Glauber dynamics of a lattice gas on the stack of kagome layers

Every site of the stack of kagome layers (each site has 4 in-plane bonds and 2 interlayer bonds) has a particle (●) or none (○). A configuration's weight has a factor 1/2 per in-plane bond with both ends occupied, 3/2 per interlayer bond with both ends occupied and 2/3 per particle. At rate 1 each site is redrawn given the rest. Bound the generator's least nonzero decay rate Δ, for all large periodic systems whose sides are multiples of 6 cells.

All bounds and ranges are rounded outwards (lower limits down, upper ones up). The percentage width comes from the printed bounds.

Dobrushin's bound. A one-site difference between two coupled copies heals at rate 1. It spreads to a neighbour no faster than its influence, the total variation by which it changes that neighbour's law. So Δ ≥ 1 − Σ influence. Throughout, outside neighbours are treated as independent, even if shared or adjacent, which only adds cases. A site's law, as one neighbour (the partner) changes, with one row for each value of its odds:
other neighbours | odds ●:○ without the partner | P(●) if the partner is ●, ○ | influence
in-plane bond (largest only):
in-plane ●●○, interlayer ●● | 3:8 | 3/19, 3/11 | 24/209
in-plane ●●○, interlayer ●○ | 1:4 | 1/9, 1/5 | 4/45
in-plane ●○○, interlayer ●● | 3:4 | 3/11, 3/7 | 12/77
in-plane ●○○, interlayer ●○ | 1:2 | 1/5, 1/3 | 2/15
in-plane ●○○, interlayer ○○ | 1:3 | 1/7, 1/4 | 3/28
in-plane ○○○, interlayer ●● | 3:2 | 3/7, 3/5 | 6/35
in-plane ○○○, interlayer ●○ | 1:1 | 1/3, 1/2 | 1/6
in-plane ○○○, interlayer ○○ | 2:3 | 1/4, 2/5 | 3/20
interlayer bond (largest only):
in-plane ●●●○, interlayer ● | 1:8 | 3/19, 1/9 | 8/171
in-plane ●●●○, interlayer ○ | 1:12 | 1/9, 1/13 | 4/117
in-plane ●●○○, interlayer ● | 1:4 | 3/11, 1/5 | 4/55
in-plane ●●○○, interlayer ○ | 1:6 | 1/5, 1/7 | 2/35
in-plane ●○○○, interlayer ● | 1:2 | 3/7, 1/3 | 2/21
in-plane ●○○○, interlayer ○ | 1:3 | 1/3, 1/4 | 1/12
in-plane ○○○○, interlayer ● | 1:1 | 3/5, 1/2 | 1/10
in-plane ○○○○, interlayer ○ | 2:3 | 1/2, 2/5 | 1/10
Here 1 − (4·6/35 + 2·0.1) gives Δ ≥ 4/35.

Pairs. Minus the generator is a sum H of projectors hₓ = 1 − (conditional average over site x), which commute unless adjacent, so H² ≥ H + Σ{h,h′} over bonds. Also {h,h′} ≥ −c(h + h′), with c the two sites' maximal correlation given the rest. The largest distinct values:
bond | their odds without each other | joint weights | c²
in-plane | 3:2, 3:2 | [[9,12], [12,8]] | 72²/(21·20·21·20) = 36/1225
interlayer | 1:1, 1:1 | [[3,2], [2,2]] | 2²/(5·4·5·4) = 1/100
So the largest c on each bond equals the largest influence, and this gains nothing on Dobrushin.

The coefficient of h may depend on the other sites, which h leaves alone. An exact check shows {h,h′} + ah + a′h′ ≥ 0 with these a, listed by the site's odds without its partner, for partner ●, ○:
interlayer bond: 1:16 → −0.06, 0.16; 1:24 → −0.05, 0.13; 2:3 → 0.07, 0.13; 1:8 → 0, 0.1; 1:12 → −0.02, 0.11; 1:4 → 0.04, 0.09; 1:6 → 0.02, 0.09; 1:2 → 0.07, 0.12; 1:3 → 0.05, 0.11; 1:1 → 0.07, 0.15
in-plane bond: 3:16 → 0.21, 0.06; 1:8 → 0.16, 0.05; 1:12 → 0.12, 0.04; 3:8 → 0.23, 0.1; 3:4 → 0.23, 0.13; 3:2 → 0.2, 0.15; 2:3 → 0.24, 0.12; 1:4 → 0.2, 0.08; 1:6 → 0.16, 0.06; 1:2 → 0.23, 0.11; 1:3 → 0.22, 0.09; 1:1 → 0.23, 0.13
Over its bonds, a site's a add up, for example, to 2·0 + 0.06 + 3·0.23 = 0.75 amid in-plane ●●●○, interlayer ●●; 2·0.04 + 2·0.1 + 2·0.23 = 0.74 amid in-plane ●●○○, interlayer ●●; 0.09 + 0.02 + 2·0.08 + 2·0.23 = 0.73 amid in-plane ●●○○, interlayer ●○; 2·0.07 + 3·0.13 + 0.2 = 0.73 amid in-plane ●○○○, interlayer ●●; 0.12 + 0.05 + 3·0.11 + 0.23 = 0.73 amid in-plane ●○○○, interlayer ●○; 2·0.11 + 0.24 + 3·0.09 = 0.73 amid in-plane ●○○○, interlayer ○○; 0.07 + 0.15 + 4·0.13 = 0.74 amid in-plane ○○○○, interlayer ●○; 2·0.13 + 4·0.12 = 0.74 amid in-plane ○○○○, interlayer ○○. The largest possible sum is 0.75, so Δ ≥ 0.25.

Clusters. A semidefinite program shares the products in H² among the bonds and the connected sets of k sites, so that each set's Σb{h,h′} + Σah is ≥ 0 for every boundary. Then Δ ≥ 1 − Σa, summed over the sets that contain a site.
k | shapes | boundary cases | Δ ≥ (each a constant) | Δ ≥ (each a depends on the neighbours) | unknowns in the latter | seconds
2 | 2 | 133 | 0.114 | 0.292 | 44 | 0.1
3 | 4 | 2235 | 0.459 | 0.528 | 241 | 7
Without the positive products of non-neighbours, k = 3 gives 0.527.

Upper bound. Δ ≤ ⟨H²⟩/⟨H⟩ for any test function. Take Σεₓuₓ, with u = 1, 0 on ●, ○ and ε having phases in multiples of π/3 whose differences have mean cosine −1/2 on in-plane bonds and 1 on interlayer bonds (averaging over the pattern's symmetric images gives every such bond that mean). With dₓ = hₓuₓ, the ratio is 1 + 2Σ_bonds Re(ε*ε′)⟨dd′⟩/Σ_sites |ε|²⟨d²⟩. Each average lies between its extremes over all boundary conditions of a surrounding patch:
patch | ⟨d²⟩ | ⟨dd′⟩ in-plane | ⟨dd′⟩ interlayer | Δ ≤
12 sites (0.03 s) | 0.15 to 0.231 | 0.0148 to 0.0335 | −0.0218 to −0.0097 | 0.788
14 sites (0.04 s) | 0.159 to 0.23 | 0.0159 to 0.0333 | −0.0217 to −0.0102 | 0.774
20 sites (1 s) | 0.168 to 0.22 | 0.0187 to 0.0328 | −0.0215 to −0.0119 | 0.722
Per cell, the last is 1 + (−6·0.0187 − 6·0.0119)/(3·0.22). So 0.528 ≤ Δ ≤ 0.722, a width of 27% of the upper bound.